Extended Bose–Hubbard model on the chain at fixed chemical potential: moment bootstrap

Each site of the infinite chain holds any number of bosons, n = b†b. A site has 2 neighbours.
H = −Σ_⟨ij⟩ (b_i†b_j + h.c.) + Σ_⟨ij⟩ n_i n_j + (3/2) Σ n_i(n_i − 1) − (3/2) Σ n_i.
Bound e, the lowest energy per site over all particle numbers.

Bounds and proved ranges are rounded outwards (lower ends down, upper ends up). Gaps come from the rounded bounds.

For a first lower bound, dropping (b_i − b_j)†(b_i − b_j) ≥ 0 and n_i n_j ≥ 0 from every bond leaves (3/2)n(n − 1) − (7/2)n on each site. For n = 0, 1, 2, … this convex function starts 0, −7/2, −4, −3/2, 4, so e ≥ −4.

Trial states give the upper bounds −1.537 from a mean-field product with ⟨n⟩ = 0.85 and |⟨b⟩| = 0.86; −1.707 from a product of clusters of 4 sites; −1.756, −1.788, −1.793 and −1.793 from matrix-product states of bond dimension 2, 4, 8 and 12.

The bootstrap works with the moments of a large periodic lattice's ground state, which stays a ground state when averaged over the space group, complex conjugation and the global phase. Let 1 be a neighbour of site 0, and average over the choices. Then
e = −(3/2)⟨n⟩ + (3/2)⟨b†²b²⟩ − 2⟨b₀†b₁⟩ + ⟨n₀n₁⟩.
Minimizing this under constraints that the ground state obeys gives a lower bound. For any operators O, the matrix ⟨O†O′⟩ is positive (positivity), and ⟨[H, O]⟩ = 0 (stationarity). As no O can lower the energy, the matrix G(O, O′) = ½⟨O†[H, O′] + O′†[H, O]⟩ is positive too (stability). For example,
G(b, b) = (3/2)⟨n⟩ − 3⟨b†²b²⟩ + 2⟨b₀†b₁⟩ − 2⟨n₀n₁⟩
G(b†, b†) = −3/2 + (13/2)⟨n⟩ + 3⟨b†²b²⟩ − 2⟨b₀†b₁⟩ + 2⟨n₀n₁⟩
G(n, n) = 2⟨b₀†b₁⟩
G(b², b²) = −6⟨b†³b³⟩ + 4⟨b₀†²b₀b₁⟩ − 4⟨b₀†²b₁†b₀²b₁⟩
G(b†b², b†b²) = −(3/2)⟨b†²b²⟩ − (15/2)⟨b†³b³⟩ − 3⟨b†⁴b⁴⟩ + 4⟨b₀†²b₀b₁⟩ − 2⟨b₀†²b₁†b₀²b₁⟩ + 2⟨b₀†³b₀²b₁⟩ − 2⟨b₀†³b₁†b₀³b₁⟩
G(b†², b†²) = 44⟨n⟩ + 36⟨b†²b²⟩ + 6⟨b†³b³⟩ − 8⟨b₀†b₁⟩ + 16⟨n₀n₁⟩ − 4⟨b₀†²b₀b₁⟩ + 4⟨b₀†²b₁†b₀²b₁⟩
G(b, b†b²) = −(3/2)⟨b†²b²⟩ − 3⟨b†³b³⟩ + 2⟨b₀†²b₀b₁⟩ − 2⟨b₀†²b₁†b₀²b₁⟩

The first rung is positivity for the operators 1, b₀², b₀³, and b, b† and n on site 0 and its 2 neighbours. Later rungs add stationarity and stability, which grow with the moments in use, and these groups of operators with their adjoints (not counting any that the first rung has):
hops (16 operators): b_i†b_j, n_j on bonds with an end within two steps
far (24 operators): b within seven steps
two-step (6 operators): b_i†b_k for two-step paths that contain site 0
cubics (70 operators): b_i, n_i b_i, n_i b_j, b_i†b_j² on the hops' bonds
pairs (25 operators): b_i², b_i b_j there
quartics (37 operators): b_i†²b_i², b_i†²b_i b_j, n_i n_j there
integers: ⟨O†(n₀ − m)(n₀ − m − 1)O′⟩ is positive, for m = 0…3 and O of degree 2 or less
Each dual certificate is checked in interval arithmetic. Its residual is controlled by a priori bounds ⟨b†ᵏbᵏ⟩ ≤ 2.2, 2.6, 2.3, 2.8, … for k = 1, 2, …, which follow from G(bᵏ, bᵏ) ≥ 0.

Each row keeps the earlier constraints. Where there was a choice, the first column shows the gap that each candidate would leave, and the best was taken. Gaps to −1.793 are relative to the size of the best trial state's hopping energy, which is 1.61.
gap if added | added | moments | largest matrix | e ≥ | gap | seconds (other candidates excluded)
– | first rung | 7 | 4 | −2.501 | 44% | 0.03
– | stationarity and stability | 13 | 4 | −2.501 | 44% | 0.04
hops 8.0%, far 44%, two-step 27%, cubics 17%, pairs 44%, quartics 44%, integers 44% | hops | 83 | 20 | −1.921 | 8.0% | 0.1
far 7.8%, two-step 6.8%, cubics 4.6%, pairs 5.8%, quartics 4.2%, integers 7.9% | quartics | 228 | 57 | −1.860 | 4.2% | 0.3
far 4.2%, two-step 3.7%, cubics 3.0%, pairs 3.9%, integers 3.9% | cubics | 842 | 57 | −1.841 | 3.0% | 2
far 2.9%, two-step 2.7%, pairs 2.9%, integers 2.9% | two-step | 907 | 63 | −1.837 | 2.7% | 3
far 2.7%, pairs 2.7%, integers 2.7% | integers | 966 | 63 | −1.836 | 2.7% | 3
far 2.6%, pairs 2.6% | pairs | 1058 | 63 | −1.835 | 2.6% | 4
– | far | 1223 | 63 | −1.835 | 2.6% | 6
The last rung has 93 stationarity equations. Its gap is 4.9% without hops, 4.8% without stability, 3.3% without quartics, 3.1% without cubics, 2.8% without two-step, 2.7% without stationarity, 2.7% without integers and still 2.6% without pairs or without far.

Some optimal moments of the first and last rungs follow. They are uncertified, and quantities at an optimum use their unrounded values. Extremizing a moment on the last rung, with the energy held below the best trial state's, proves a range for it. A dash marks a first-rung moment that isn't in e, or a range that wasn't calculated.
moment | first rung | last rung | proved range
⟨n⟩ | 1.00 | 0.90 | 0.79 to 1.00
⟨b†²b²⟩ | 0.00 | 0.35 | 0.24 to 0.49
⟨b₀†b₁⟩ | 1.00 | 0.82 | 0.71 to 0.91
⟨n₀n₁⟩ | 1.000 | 0.626 | –
⟨b†³b³⟩ | – | 0.052 | –
At the last optimum, G(b, b†b²)² ≤ G(b, b) G(b†b², b†b²) reads 0.0867² ≤ 0.684 × 0.698. The bounds leave open whether the density is exactly 1. Maximizing e under the same constraints, with no trial state, gives e ≤ −1.008. In all, −1.835 ≤ e ≤ −1.793. Fitted to the last rung's moments, the operator A ≈ b₀ + 0.41n₀b₀ − 0.7 Σ_j b_j + 0.086n₀ Σ_j b_j + 0.051 Σ_j n_j b_j has ⟨A†A⟩ = 0.012 before rounding, against 0.90 for its first term alone, so its square is a nearly tight constraint.

With stationarity, stability, hops, quartics and cubics added, at other chemical potentials:
coefficient of Σ n | e ≥ | trial state's e | ⟨n⟩
0 | −0.727 | −0.692 | 0.47 to 0.70
−3/4 | −1.226 | −1.183 | 0.62 to 0.86
−9/4 | −2.572 | −2.521 | 0.93 to 1.17
−3 | −3.418 | −3.365 | 1.09 to 1.32